O(3) quantum rotors on the chain with third neighbours

Each site of the infinite chain with third neighbours (short bonds join i to i + 1, and long bonds i to i + 3) has a unit vector n with 3 components, whose squared angular momentum L² has levels l(l + 1). A site has 2 short bonds and 2 long bonds.
H = ½ Σ L_i² − ½ Σ_short n_i·n_j − (1/8) Σ_long n_i·n_j.
Bound the ground-state energy per site, e.

Bounds are rounded outwards (lower ones down, upper ones up). Gaps come from the printed bounds.

Write the coupling as −(5/8)n·γn, where the matrix γ has 0.4 on short bonds and 0.1 on long bonds. Then −1 ≤ γ ≤ 1, and dropping L² gives e ≥ −5/8. Next give each bond the share |γ_ij| of its ends' kinetic energy. Its ground state is rotation invariant, and there it is |γ_ij| times the pendulum L² − (5/4) cos θ, with cos θ = n_i·n_j, which is tridiagonal on the zonal harmonics C_l, since cos θ C_l = ((l + 1)C_(l+1) + l C_(l−1))/(2l + 1). Its off-diagonal entries are negative, so putting any positive numbers in place of the C_l bounds it by the least ratio of a row's value to its C_l. Successive ratios C_l/C_(l−1) = 0.192, 0.0806, 0.0465, 1, 1, … give at least −0.2401. The shares add up to ½ per site, so e ≥ −0.121.

Completing a square gives L_i² ≥ div F_i − F_i² for any tangent field F_i. For a matrix B = b(γ), let F_i be the part of (Bn)_i tangent to the sphere, and s = n_i·(Bn)_i. Then L_i² ≥ 2(B_ii − s) + s² − (Bn)_i², and s² − 2s ≥ −1. What is left of H is a quadratic form in unit vectors, which its extreme eigenvalue bounds, so
e ≥ tr b − 1/2 − ½ max(b² + (5/4)γ),
with the trace taken per site and the maximum over −1 ≤ γ ≤ 1. Closed walks, with steps u = 0.4 and v = 0.1, give tr γ² = 2u² + 2v² = 0.34, tr γ⁴ = 6u⁴ + 8u³v + 24u²v² + 6v⁴ = 0.2438 and tr γ⁶ = 20u⁶ + 60u⁵v + 180u⁴v² + 120u³v³ + 180u²v⁴ + 20v⁶ = 0.20002, while tr γ = tr γ³ = tr γ⁵ = 0.
b = 1.216 − 0.514γ has tr b = 1.216 and b² + (5/4)γ = 1.478656 − 0.000048γ + 0.264196γ² ≤ 1.7429, so e ≥ −0.156.
b = 1.236 − 0.544γ − 0.148γ² has tr b = 1.18568 and b² + (5/4)γ = 1.527696 − 0.094768γ − 0.06992γ² + 0.161024γ³ + 0.021904γ⁴ ≤ 1.546, so e ≥ −0.088.
b = 1.218 − 0.513γ − 0.15γ² − 0.072γ³ has tr b = 1.167 and b² + (5/4)γ = 1.483524 + 0.000332γ − 0.102231γ² − 0.021492γ³ + 0.096372γ⁴ + 0.0216γ⁵ + 0.005184γ⁶ ≤ 1.4836, so e ≥ −0.075.
The spherical model's b = √(1.424 − (5/4)γ) has tr b ≥ 1.1432 by Gauss quadrature, so e ≥ −0.069.

From above, independent rotors with |ψ|² = exp(κ cos θ) have ⟨cos θ⟩ = m(κ) = coth κ − 1/κ and energy ¼κm − (5/8)m². No κ that was tried goes below 0. Let h = (5/4)γn. The Jastrow state |ψ|² = exp(½β Σ n·h) has, by parts, the energy (¼β − ½)⟨n·h⟩. Take β = 0.92. Given the neighbours, n·h has the mean |h|m(β|h|). As m(x)/x falls, |h| ≤ 5/4, and ⟨h²⟩ ≥ 17/32 by Griffiths' inequality, ⟨n·h⟩ ≥ 0.425m(1.15) ≥ 0.1501, and e ≤ −0.040.

The table collects the lower bounds, by the degree of b. Gaps to −0.040 are relative to the best trial state's |e|, 0.040.
method | e ≥ | gap | seconds
single bonds | −0.121 | 203% | –
degree 1 | −0.156 | 290% | 0.003
degree 2 | −0.088 | 120% | 0.004
degree 3 | −0.075 | 88% | 0.006
degree 5 | −0.071 | 78% | 0.008
degree 8 | −0.069 | 73% | 0.03
square root | −0.069 | 73% | 0.1
So −0.069 ≤ e ≤ −0.040. Second-order perturbation theory gives −(1/4 + 1/64)/6 ≈ −0.044, which isn't excluded. Spin waves give −5/8 + 1.044 ≈ 0.42, above a trial state.

With the coupling scaled, and the better lower bound's gap relative to the size of the upper bound:
factor | e ≥ (bonds) | e ≥ (square root) | e ≤ | state | gap
1/8 | −0.00205 | −0.00104 | −0.00069 | Jastrow | 51%
1/4 | −0.00810 | −0.00417 | −0.00274 | Jastrow | 52%
1/2 | −0.0319 | −0.0168 | −0.0107 | Jastrow | 57%
2 | −0.408 | −0.273 | −0.137 | Jastrow | 99%
4 | −1.184 | −0.913 | −0.660 | product | 38%
16 | −7.10 | −6.33 | −5.91 | product | 7.1%